A square in the magnetic field B = 20

The vertices are (0, 0), (1, 0), (1, 1) and (0, 1). Bound the lowest eigenvalue λ₁ of the continuum (−i∇ − A)², with curl A = B and hard walls.

Bounds, including that on |A|, are rounded outwards (lower ones down, upper ones up). Percentages come from the printed bounds.

The flux is 20×1/2π = 3.18 quanta. Take A = B(−0.6y + 0.3, 0.4x − 0.2).

corner | A/B | squared
(0, 0) | (0.3, −0.2) | 0.13
(1, 0) | (0.3, 0.2) | 0.13
(1, 1) | (−0.3, 0.2) | 0.13
(0, 1) | (−0.3, −0.2) | 0.13

So |A| ≤ 0.361B, and by the triangle inequality no √λₙ moves faster than 0.361 per unit of B. If the bound so carried for level n exceeds Ritz value n − 1, Lehmann–Goerisch restores tight lower bounds below n. Each step thus spends at least one level. At B = 0, where Lehmann–Goerisch starts the chain from Liu's bound on a higher level, 19.739 ≤ λ₁ ≤ 19.740. Each row carries one bound to the next field, checks it against the Ritz value below it, and encloses λ₁ there.

at the old B | new B | carried bound | Ritz | λ₁
λ₂₀ ≥ 308.7 | 1 | (√308.7 − 0.361)² ≥ 296.1 | λ₁₉ ≤ 286.5 | 19.75 to 19.76
λ₁₈ ≥ 283.7 | 2.8 | (√283.7 − 0.6498)² ≥ 262.2 | λ₁₇ ≤ 257.4 | 19.86 to 19.87
λ₁₅ ≥ 250.9 | 3.4 | (√250.9 − 0.2166)² ≥ 244.0 | λ₁₄ ≤ 236.4 | 19.92 to 19.93
λ₁₄ ≥ 234.2 | 5.6 | (√234.2 − 0.7942)² ≥ 210.5 | λ₁₃ ≤ 207.4 | 20.23 to 20.24
λ₁₃ ≥ 206.4 | 6.4 | (√206.4 − 0.2888)² ≥ 198.1 | λ₁₂ ≤ 195.2 | 20.38 to 20.39
λ₁₂ ≥ 194.1 | 8 | (√194.1 − 0.5776)² ≥ 178.3 | λ₁₁ ≤ 175.5 | 20.75 to 20.76
λ₁₀ ≥ 172.2 | 9.2 | (√172.2 − 0.4332)² ≥ 161.0 | λ₉ ≤ 158.3 | 21.07 to 21.08
λ₉ ≥ 157.4 | 11.2 | (√157.4 − 0.722)² ≥ 139.8 | λ₈ ≤ 139.2 | 21.71 to 21.72
λ₈ ≥ 138.3 | 13.2 | (√138.3 − 0.722)² ≥ 121.8 | λ₇ ≤ 121.1 | 22.46 to 22.47
λ₇ ≥ 121.0 | 15.6 | (√121.0 − 0.8664)² ≥ 102.6 | λ₆ ≤ 102.0 | 23.50 to 23.51
λ₆ ≥ 101.8 | 16 | (√101.8 − 0.1444)² ≥ 98.90 | λ₅ ≤ 98.01 | 23.69 to 23.70
λ₅ ≥ 97.69 | 19.2 | (√97.69 − 1.1552)² ≥ 76.18 | λ₄ ≤ 74.50 | 25.36 to 25.37
λ₄ ≥ 74.47 | 20 | (√74.47 − 0.2888)² ≥ 69.56 | λ₃ ≤ 60.27 | 25.8229 to 25.8230

After 13 steps with 361 quintic functions (3.7 s), 25.8229 ≤ λ₁ ≤ 25.8230, a width of 0.0016% of the magnetic shift, which is about 25.8230 − 19.739 = 6.084. Also 39.35 ≤ λ₂ ≤ 39.36 and 60.26 ≤ λ₃ ≤ 60.27. The Landau bound λ₁ ≥ B reaches 77% of λ₁, and the diamagnetic bound, which is the field-free 19.739, reaches 76%. Uncertified, the field-free state has the position covariance C ≈ [0.0327, 0; 0, 0.0327], so its shift B² det C/tr C ≈ 6.54 in the best linear gauge is 1.07 times the true one.